TM gap above band 7 of a hexagonal photonic crystal of round rods, with plane group p6

Light in the plane of an infinite crystal obeys −∇²E = (2πν)² εE, for the field perpendicular to the plane, where ν is 1 over the vacuum wavelength. The cell is spanned by two unit vectors 120° apart. With centres in fractional coordinates, ε = 9 in discs of radius 0.07 centred at (0.15, 2/3), (1/3, 29/60), (29/60, 0.15), (31/60, 0.85), (2/3, 31/60) and (0.85, 1/3); and ε = 1 elsewhere. Bound max ν₇(k) and min ν₈(k) over the Brillouin zone.

Bounds, including that on |k|, are rounded outwards (lower ones down, upper ones up). So are the percentages that bound gap/midgap, which come from the printed bounds on ν.

Wave vectors are listed in the reciprocal basis, so exp(2πi G·r) is periodic for integers G = (h, j), and |G|² = (4/3)[h² + hj + j²]. The discs fill f = 6×π×0.07²/(√3/2) ≈ 0.10665 of the cell. So ε has mean 1.853 and Fourier coefficients 8 × f F S, where F = 2J₁(x)/x at x = 2π|G| × radius, and S is the mean of exp(−2πi G·r) over the centres. These are the first few, with each entry calculated from unrounded values:

G | G² | x | F | S | coefficient
(1, 0) | 4/3 | 0.51 | 0.968 | −0.302 | −0.250
(1, 1) | 4 | 0.88 | 0.906 | 0.048 | 0.037
(2, 0) | 16/3 | 1.02 | 0.876 | 0.056 | 0.042
(1, 2) | 28/3 | 1.34 | 0.791 | −0.365 | −0.246
(2, 1) | 28/3 | 1.34 | 0.791 | 0.770 | 0.519
(3, 0) | 12 | 1.52 | 0.737 | −0.301 | −0.189
(2, 2) | 16 | 1.76 | 0.660 | −0.481 | −0.271

Write [g] for a function's matrix in the kept plane waves. Ritz's method, with [ε], gives upper bounds. By Cauchy–Schwarz, multiplication by a positive g is at least the operator that is [1/g]⁻¹ on those waves and 0 on the rest. Apply that to g = c − ε, with a constant c > 9. The omitted waves then decouple and see ε = c. So replacing [ε] by c − [1/g]⁻¹ gives lower bounds, so long as each omitted wave has |k + G|² ≥ cν².

Symmetry and time reversal leave 1/6 of the zone, a triangle with corners Γ = (0, 0), K′ = (2/3, −1/3) and K = (1/3, 1/3). There |k| ≤ 0.667, so c = (least omitted |G| − 0.667)²/1.43², rounded down, serves up to ν = 1.43. Where a coarse search puts the edges:

waves | next G² | c | ν₇ at M = (1/2, 0) | ν₈ at M = (1/2, 0) | time
13 | 16/3 | 1.31 | ≤ 1.180, no lower bound | ≤ 1.374, no lower bound | 4 ms
43 | 52/3 | 5.97 | ≤ 1.075, no lower bound | ≤ 1.350, no lower bound | 6 ms
121 | 48 | 19.1 | [1.027, 1.045] | [1.272, 1.318] | 40 ms
349 | 388/3 | 56 | [1.0396, 1.0425] | [1.3018, 1.3066] | 0.4 s

With 349 waves, the symmetry points and corners have:

k | vacuum ν² | ν₇ | ν₈
Γ | 0, 4/3 (×6), 4 (×6) | [0.991, 0.994] | [1.331, 1.336]
M = (1/2, 0) | 1/3 (×2), 1 (×2), 7/3 (×4) | [1.039, 1.043] | [1.301, 1.307]
K′ | 4/9 (×3), 16/9 (×3), 28/9 (×6) | [1.037, 1.041] | [1.331, 1.337]

The quadratic form is convex in k. So on a triangle, the top Ritz value in the centre's seven lowest states is greatest at a corner, and bounds ν₇ from above. Five triangles give ν₇ ≤ 1.0922:

corners | its ν there
Γ, (1/3, −1/6), (1/6, 1/6) | 1.0145, 1.0522, 1.0531
(1/6, 1/6), (1/3, −1/6), (1/3, 1/12) | 1.0411, 1.0520, 1.0469
(1/6, 1/6), (1/3, 1/12), K | 1.0439, 1.0453, 1.0632
(1/3, −1/6), (1/2, 0), K | 1.0815, 1.0491, 1.0922
(1/3, −1/6), K′, (1/2, 0) | 1.0532, 1.0592, 1.0651

For ν₈, take the lower-bound form, replace it by its tangent in k at the centre, and add a large penalty, of rank seven, on its own seven lowest states there. The least eigenvalue is then at most ν₈², and concave in k, so it's least at a corner. Five triangles give ν₈ ≥ 1.2697:

corners | its ν there
Γ, (1/3, −1/6), (1/6, 1/6) | 1.3043, 1.2911, 1.3025
(1/6, 1/6), (1/3, −1/6), (1/3, 1/12) | 1.3034, 1.2903, 1.3050
(1/6, 1/6), (1/3, 1/12), K | 1.3012, 1.3020, 1.3051
(1/3, −1/6), (1/2, 0), K | 1.2697, 1.2915, 1.2834
(1/3, −1/6), K′, (1/2, 0) | 1.3000, 1.3033, 1.2863

Now bisect the worst cell repeatedly, each half keeping its parent's bound if that is better.

triangles | max ν₇ ≤ | min ν₈ ≥ | gap/midgap ≥ | time
1 + 1 | 1.1308 | 1.2102 | 6.7% | 0.1 s
5 + 5 | 1.0922 | 1.2697 | 15.0% | 0.7 s
20 + 20 | 1.0520 | 1.2984 | 20.9% | 2.9 s
80 + 80 | 1.0431 | 1.3018 | 22.0% | 11 s
240 + 80 | 1.0425 | 1.3018 | 22.1% | 17 s

So 1.0425 < ν < 1.3018 has no TM mode. Conversely ν₇ ≥ 1.0396 at M = (1/2, 0) and ν₈ ≤ 1.3066 there too, which encloses both edges and limits the ratio to 22.8%. Before rounding, the cutoff's uncertainty in those two levels makes up nearly all of the enclosures' combined width. Those two Ritz states hold 45% and 32% of their electric energy where ε = 9.

TE modes fill this gap: band 4 runs from below 0.915 at M = (1/2, 0) to above 1.159 at K′ and band 7 runs from below 1.087 at Γ to above 1.429 at K′.

With 151 waves and other sizes:

radius | max ν₇ | min ν₈
0.055 | [1.080, 1.120] | [1.352, 1.391]
0.065 | [1.038, 1.065] | [1.293, 1.345]
0.075 | [1.006, 1.029] | [1.217, 1.279]
0.085 | [0.977, 1.000] | [1.133, 1.190]

Raising ε anywhere lowers every frequency, so 1.12 < ν < 1.133 stays free of TM modes even if each radius errs independently by up to 0.015.